A one-dimensional cluster A₃B₃ with contact forces

The real line holds three bosons A of mass 1 and three bosons B of mass 4. H = Σpᵢ²/2mᵢ + Σgᵢⱼδ(xᵢ − xⱼ) over 15 pairs (ħ = 1), where g(AA) = −2, g(AB) = −4 and g(BB) = −1. Is A₃B₃ stable, and where is the bottom E of its spectrum?

Decimal bounds, including those on the margin of stability, are rounded outwards (lower ones down, upper ones up). Percentages come from the printed bounds.

A pair of reduced mass μ has the cusp exp(−κ|x|), with κ = −μg: κ(AA) = 2 × 1/2 = 1, κ(AB) = 4 × 4/5 = 16/5 and κ(BB) = 1 × 2 = 2. So A₂ is bound at −½ × 1 × 2 = −1, AB is bound at −½ × 16/5 × 4 = −32/5 and B₂ is bound at −½ × 2 × 1 = −1.

Hall–Post: the internal kinetic energy is the sum of the pairs' relative ones with weights (mᵢ + mⱼ)/15, and each weight divides that pair's energy. That gives E ≥ −3 × 1/(2/15) − 9 × (32/5)/(1/3) − 3 × 1/(8/15) = −8037/40 = −200.9250.

Barta: E is at least the least Hψ/ψ of any positive ψ. The product ψ of the 15 cusps cancels every δ, and decays in each gap at the rate a = Σκ of the pairs spanning it. With vᵢ = −∂ᵢ ln ψ/mᵢ, the ten orderings up to reflection have
ordering | a | v | Hψ/ψ = −Σ½mv² | probability
AAABBB | 58/5, 106/5, 144/5, 116/5, 68/5 | −58/5, −48/5, −38/5, 7/5, 12/5, 17/5 | −904/5 | 0.0629
AABABB | 58/5, 106/5, 22, 116/5, 68/5 | −58/5, −48/5, −1/5, −6/5, 12/5, 17/5 | −744/5 | 0.0824
AABBAB | 58/5, 106/5, 22, 94/5, 68/5 | −58/5, −48/5, −1/5, 4/5, 26/5, 17/5 | −3784/25 | 0.1017
AABBBA | 58/5, 106/5, 22, 94/5, 58/5 | −58/5, −48/5, −1/5, 4/5, 9/5, 58/5 | −4712/25 | 0.1192
ABAABB | 58/5, 94/5, 22, 116/5, 68/5 | −58/5, −9/5, −16/5, −6/5, 12/5, 17/5 | −2856/25 | 0.0929
ABABAB | 58/5, 94/5, 22, 94/5, 68/5 | −58/5, −9/5, −16/5, 4/5, 26/5, 17/5 | −584/5 | 0.1147
ABABBA | 58/5, 94/5, 22, 94/5, 58/5 | −58/5, −9/5, −16/5, 4/5, 9/5, 58/5 | −3848/25 | 0.1344
ABBAAB | 58/5, 94/5, 22, 94/5, 68/5 | −58/5, −9/5, −4/5, 16/5, 26/5, 17/5 | −584/5 | 0.1147
BAAABB | 68/5, 94/5, 22, 116/5, 68/5 | −17/5, −26/5, −16/5, −6/5, 12/5, 17/5 | −1928/25 | 0.0793
BAABAB | 68/5, 94/5, 22, 94/5, 68/5 | −17/5, −26/5, −16/5, 4/5, 26/5, 17/5 | −1992/25 | 0.0978
The least value, in AABBBA, proves E ≥ −4712/25 = −188.4800. The probabilities go as 1/Πa, and averaging with their unrounded values gives E ≤ −133.5021.

The v need not be a gradient. Squaring ∂ᵢ + mᵢvᵢ proves E ≥ −max Σ½mv² whenever the separation speeds of two neighbours, before and after their exchange, add up to at least −2g: 4 for AA, 8 for AB and 2 for BB. The optimum rounds to this, with v reversed and negated in mirror images.
ordering | v | Σ½mv²
AAABBB | −10.42, −8.42, −6.42, 1.11, 2.11, 3.11 | 141.0572
AABABB | −10.67, −8.67, −1.36, −0.89, 2.71, 3.71 | 140.82055
AABBAB | −10.49, −8.49, −0.87, 0.13, 4.53, 4.36 | 140.88735
AABBBA | −10.17, −8.17, −0.29, 0.71, 1.71, 9.88 | 140.9207
ABAABB | −10.81, −3.55, −2.86, −0.86, 3.1, 4.1 | 140.93265
ABABAB | −10.73, −3.27, −2.89, 0.71, 4.75, 4.78 | 141.11455
ABABBA | −10.48, −2.83, −2.71, 1.29, 2.29, 10.26 | 141.05525
ABBAAB | −10.43, −2.67, −1.67, 2.73, 4.73, 5.08 | 140.75375
BAAABB | −5.61, −4.87, −2.87, −0.87, 3.39, 4.39 | 140.82795
BAABAB | −5.44, −4.9, −2.9, 1.1, 4.84, 5.08 | 141.1428
In AABBBA, for instance, AA has 2 × 2 = 4, AB has 7.88 + 0.12 = 8 with ABABBA, BB has 2 × 1 = 2 and BA has 8.17 − 0.17 = 8 with AABBAB. Hence E ≥ −141.1428.

For an upper bound, let the rate in a gap depend freely on the two groups that it separates: a = 10.6 for A–A₂B₃, 16.7 for B–A₃B₂, 19.5 for A₂–AB₃, 21.2 for AB–A₂B₂, 25.5 for B₂–A₃B, 26.7 for A₃–B₃ and 24.1 for A₂B–AB₂.
ordering | probability, rounded to sum to 1 | v | Σ½mv² | contacts Σga
AAABBB | 0.0809 | −10.6, −8.9, −7.2, 0.3, 2.2, 4.175 | 166.4 | −21.2 − 39 − 106.8 − 25.5 − 16.7 = −209.2
AABABB | 0.0896 | −10.6, −8.9, −1.15, −1.4, 2.2, 4.175 | 144.0 | −21.2 − 78 − 96.4 − 102 − 16.7 = −314.3
AABBAB | 0.1078 | −10.6, −8.9, −1.15, 0.725, 4.5, 4.175 | 144.5 | −21.2 − 78 − 24.1 − 84.8 − 66.8 = −274.9
AABBBA | 0.1698 | −10.6, −8.9, −1.15, 0.725, 2.65, 10.6 | 169.7 | −21.2 − 78 − 24.1 − 21.2 − 42.4 = −186.9
ABAABB | 0.0824 | −10.6, −2.65, −2.9, −1.4, 2.2, 4.175 | 120.0 | −42.4 − 84.8 − 48.2 − 102 − 16.7 = −294.1
ABABAB | 0.0991 | −10.6, −2.65, −2.9, 0.725, 4.5, 4.175 | 120.5 | −42.4 − 84.8 − 96.4 − 84.8 − 66.8 = −375.2
ABABBA | 0.1561 | −10.6, −2.65, −2.9, 0.725, 2.65, 10.6 | 145.7 | −42.4 − 84.8 − 96.4 − 21.2 − 42.4 = −287.2
ABBAAB | 0.0991 | −10.6, −2.65, −0.725, 2.9, 4.5, 4.175 | 120.5 | −42.4 − 21.2 − 96.4 − 42.4 − 66.8 = −269.2
BAAABB | 0.0523 | −4.175, −4.5, −2.9, −1.4, 2.2, 4.175 | 94.71 | −66.8 − 42.4 − 48.2 − 102 − 16.7 = −276.1
BAABAB | 0.0629 | −4.175, −4.5, −2.9, 0.725, 4.5, 4.175 | 95.23 | −66.8 − 42.4 − 96.4 − 84.8 − 66.8 = −357.2
The unrounded entries give E ≤ −138.1000, and sums of 3, 8 and 24 such functions, which lack in–out correlation between identical particles, give −138.5028, −138.6696 and −138.7780 (1.2 s).

Against E ≤ −138.7780, relative gaps are 45% for Hall–Post, 36% for Barta and 1.6% for the unrounded v, whose bound is −140.9531 (30 ms). Uncertified, the optimum's multipliers (and the trial state) give probability 0.199 (0.173) to AABBBA, 0.167 (0.161) to ABABBA and 0.113 (0.110) to AABBAB, the trial state's three likeliest orderings, while ⟨δ⟩ is 4.83 (4.72) for AA, 6.44 (6.29) for AB and 7.07 (7.50) for BB.

The same bound on the fragments gives thresholds of at least −83.1559 for A + A₂B₃, at least −78.4984 for B + A₃B₂, at least −50.7957 for AB + A₂B₂, at least −38.6146 for A₂ + AB₃, at least −35.7348 for A₂B + AB₂, at least −33.5577 for B₂ + A₃B and −8 for A₃ + B₃. So A₃B₃ is stable, by at least 55.6221, or about 40% of |E|.